The form factor and kinetic energy of a quark pair in the Cornell potential, for l = 0

One particle moves in the 3D continuum with H = −½∇² + V, where V = −2/r + r. Its lowest state with angular momentum l = 0 is ψ, with energy E₀. Enclose the form factor F = ⟨sin(qr)/(qr)⟩ at q = 5/2 and the kinetic energy ⟨T⟩, using trial functions that are exp(−κr) times a polynomial of n terms. Bounds are rounded outwards. Widths are taken from the printed bounds; other table entries, intermediate steps and diagnostics use unrounded values.

The bound τ is rounded up, except where it multiplies another number. The table's energies E and the margin after “within” are rounded up too.

As r is convex in 1/r, it lies above its tangent at r = 4/3, 8/3 − 16/(9r). So V ≥ 8/3 − 34/(9r), and the second l = 0 level is at least β = 8/3 − (34/9)²/8 = 143/162 ≈ 0.8827.

Take the radial trial function φ = (1 + r)g, with g = exp(−3r). Averages over the density g²r² are [rᵏ] = (k + 2)!/(2×6ᵏ). Hφ = hg, with h = −1/2 − 7r/2 + r². The squared norm is 1 + 1 + 1/3 = 7/3, while [(1 + r)h] = −1/2 − 2 − 5/6 + 5/18 = −55/18 ≈ −3.05556 and [h²] = 1/4 + 7/4 + 15/4 − 35/18 + 5/18 = 49/12 ≈ 4.08333. So E ≈ −1.3095, which before rounding leaves the variance σ² ≈ 0.035147. By Temple and Eckart, φ's angle to ψ has tan θ ≤ τ = σ/(β − E) = 0.18748/2.1922 ≈ 0.08552.

Expanding ⟨ψ|A|φ⟩ about either state shows that their means differ by at most τ(Δ + Δ_ψ), where Δ and Δ_ψ are the standard deviations of A in φ and ψ. For A = sin(5r/2)/(5r/2), φ has ⟨A⟩ ≈ 0.6232 and ⟨A²⟩ ≈ 0.47867, so Δ = 0.3006. The gap limits ψ's spread: Aψ's excited part has the energy ½⟨A′²⟩, so Δ_ψ² ≤ ⟨A′²⟩/(2(β − E)) ≤ 0.5970², as |A′| ≤ 5/4. So ⟨A⟩ ≤ 0.6232 + 0.08552×(0.3006 + 0.5970) ≈ 0.7000, and likewise ⟨A⟩ ≥ 0.546.

Take A = T. For l = 0, the kinetic energy T obeys T/2 − 2/r ≥ −4, so T ≤ 2(H + 4). The error δ = φ − ψ cos θ has ‖δ‖² ≤ τ²/(1 + τ²) = 0.007261 and, by Temple, ⟨δ|H − E₀|δ⟩ = E − E₀ ≤ σ²/(β − E) = 0.01604. So ⟨δ|T|δ⟩ ≤ 2(0.0160 + 0.00726×2.690) < 0.0712. In φ, ⟨A⟩ = 39/14 ≈ 2.786, and since √⟨A⟩ is a norm, cos θ √⟨A⟩ in ψ is within 0.267 of 1.669. That gives [1.96, 3.78].

Each row takes the round κ with the least τ, in a range set by a numerical estimate of ⟨r⟩, with round coefficients up to n = 2 and Ritz vectors beyond, all evaluated in exact rationals. The times leave out the search:
n | κ | ms | E | σ | τ | F in φ | in ψ | ⟨T⟩ in φ | in ψ
1 | 2 | 0.2 | −1.25000 | 0.433 | 0.204 | 0.5171 | [0.323, 0.712] | 2.000 | [0.61, 4.34]
2 | 3 | 0.3 | −1.30952 | 0.187 | 0.0856 | 0.6232 | [0.546, 0.700] | 2.786 | [1.96, 3.78]
3 | 10/3 | 1 | −1.31427 | 0.0222 | 0.0102 | 0.6049 | [0.595, 0.615] | 2.590 | [2.48, 2.70]
4 | 11/3 | 2 | −1.31433 | 0.0153 | 0.00699 | 0.6052 | [0.598, 0.612] | 2.592 | [2.52, 2.67]
6 | 3 | 2 | −1.31434 | 0.00105 | 0.000477 | 0.60521 | [0.60477, 0.60564] | 2.5920 | [2.5871, 2.5968]
8 | 3 | 4 | −1.31434 | 8.07×10⁻⁵ | 3.68×10⁻⁵ | 0.605209 | [0.605175, 0.605243] | 2.59197 | [2.59159, 2.59234]
12 | 9/2 | 9 | −1.31434 | 3.07×10⁻⁷ | 1.40×10⁻⁷ | 0.60520902 | [0.60520889, 0.60520915] | 2.5919652 | [2.5919638, 2.5919667]

The last intervals are 4.3×10⁻⁵% and 0.00011% of their middles wide. Finite differences (uncertified) give F = 0.6052 and ⟨T⟩ = 2.592, and the rest of the spectrum from 1.54, so β keeps 77% of the gap. The worked φ's true tan θ is 0.031, against 0.086. For F, the true Δ_ψ is 0.306, against the last row's bound of 0.597.